Lower bounds from smaller clusters, for charges (+5, −2, −2, −1) of masses (5, 5, 3, 1) in a plane

Four point charges move in a continuous plane, with H = Σ pᵢ²/2mᵢ + Σᵢ<ⱼ qᵢqⱼ/rᵢⱼ and ħ = 1. Particles 1 to 4 have charges +5, −2, −2, −1 and masses 5, 5, 3, 1. E is the bottom of the spectrum, at zero total momentum. Labels such as 12 name groups of particles. Bound E by splitting H.

Bounds are rounded outwards (lower ones down, upper ones up). Gaps, and percentages of them, come from the printed numbers.

If H is split into pieces, E is at least the sum of their ground energies. An attraction −g/r with kinetic energy νk²/2, where the momentum k is conjugate to the separation, has the ground energy −2g²/ν. An isolated pair has ν = 1/mᵢ + 1/mⱼ:
attracting pairs | g | ν | energy alone
12 | 10 | 0.4 | −500
13 | 10 | 8/15 | −375
14 | 5 | 1.2 | −125/3

Drop the repulsions (23, 24, 34) and divide each particle's kinetic energy equally among its attractions. Rounded down, the pairs get ν₁₂ = 4/15; ν₁₃ = 0.4; ν₁₄ = 16/15, so E ≥ −2[100/(4/15) + 100/0.4 + 25/(16/15)] ≥ −1296.9. Better, particle 1 gives 0.83 to 12 and 0.17 to 13. Then ν₁₂ = 0.366; ν₁₃ = 0.3673; ν₁₄ = 1, and E ≥ −2[100/0.366 + 100/0.3673 + 25/1] ≥ −1141.0.

At zero total momentum p₁ can be eliminated, and any combination Σcₙpₙ with cⱼ − cᵢ = 1 (and c₁ = 0) is conjugate to the separation of i and j. A semidefinite program picks
k₁₂ = p₂ + 0.293p₃ + 0.421p₄, ν₁₂ = 0.384
k₁₃ = 0.174p₂ + p₃ + 0.274p₄, ν₁₃ = 0.499
k₁₄ = 0.013p₂ + 0.014p₃ + p₄, ν₁₄ = 1.093
To three decimals, Σνk² is 0.399p₂² + 0.532p₃² + 1.199p₄² + 0.399p₂·p₃ + 0.399p₂·p₄ + 0.399p₃·p₄, and twice the kinetic energy is 0.4p₂² + 0.533p₃² + 1.2p₄² + 0.4p₂·p₃ + 0.4p₂·p₄ + 0.4p₃·p₄. Unrounded, the latter minus the former is positive semidefinite. So E ≥ −2[100/0.384 + 100/0.499 + 25/1.093] ≥ −967.4.

A triple can also keep part of a repulsion. Each takes a positive part of the kinetic form, which fixes its three ν (rounded here, with their shares of the isolated values; the rest of each is spent in triples that lack that pair). Its energy is at least inf (hφ)/φ for its Hamiltonian h and any φ > 0 (Barta). Here log φ is a polynomial of 255 terms in compactified distances, and Bernstein expansions verify the infimum. With optimized shares:
123: potential −9.5/r₁₂ − 9.4/r₁₃ + 4/r₂₃, with ν₁₂ = 0.3789 (95%), ν₁₃ = 0.4964 (93%), ν₂₃ = 0.4865 (91%). Its pair 12 alone would have −476.4, and the triple is above −663.09.
124: potential −0.5/r₁₂ − 2.45/r₁₄ + 2/r₂₄, with ν₁₂ = 0.02088 (5.2%), ν₁₄ = 0.48753 (41%), ν₂₄ = 0.47384 (39%). Its pair 14 alone would have −24.62, and the triple is above −25.41.
134: potential −0.6/r₁₃ − 2.55/r₁₄ + 2/r₃₄, with ν₁₃ = 0.03649 (6.8%), ν₁₄ = 0.61791 (51%), ν₃₄ = 0.56946 (43%). Its pair 14 alone would have −21.05, and the triple is above −21.51.
So E ≥ −663.09 − 25.41 − 21.51 ≥ −710.1.

From above, 200 correlated Gaussians give E ≤ −706.0, in ball arithmetic. Relative to that energy:
pieces | E ≥ | gap | seconds
pairs, equal shares | −1296.9 | 84% | –
pairs, tuned shares | −1141.0 | 62% | –
pairs, mixed momenta | −967.4 | 37% | 0.04
triples | −710.1 | 0.58% | 95
Thus −710.1 ≤ E ≤ −706.0, from the row for triples. Triples close 98% of the gap that pairs leave.

The rest is uncertified. The triples' own trial energies add up to −706.0, so all of their gap could come from bounding them, and not from the splitting. With the repulsions dropped, the best triples would give about −954. In the Gaussian state the repulsion is 173 (23), 8.28 (24) and 8.14 (34), or 72% of the pairs' gap of 261.4. Each triple's mean in that state exceeds its bound. The last column is the loss, relative to |E|, of the best splitting without that triple and its copies.
triple | mean | excess, over all copies | loss without it
123 | −660.87 | 2.22 | 30%
124 | −24.59 | 0.82 | 2.3%
134 | −20.54 | 0.97 | 2.1%

The relaxations' optimal ⟨1/r⟩, beside the Gaussian state's:
pairs | coupling | pairs' optimum | triples' optimum | Gaussians
12 | −10 | 104 | 94 | 94.1
13 | −10 | 80.2 | 64 | 64.0
14 | −5 | 18.3 | 4.8 | 4.21
23 | +4 | dropped | 43 | 43.3
24 | +2 | dropped | 4.4 | 4.14
34 | +2 | dropped | 4.2 | 4.07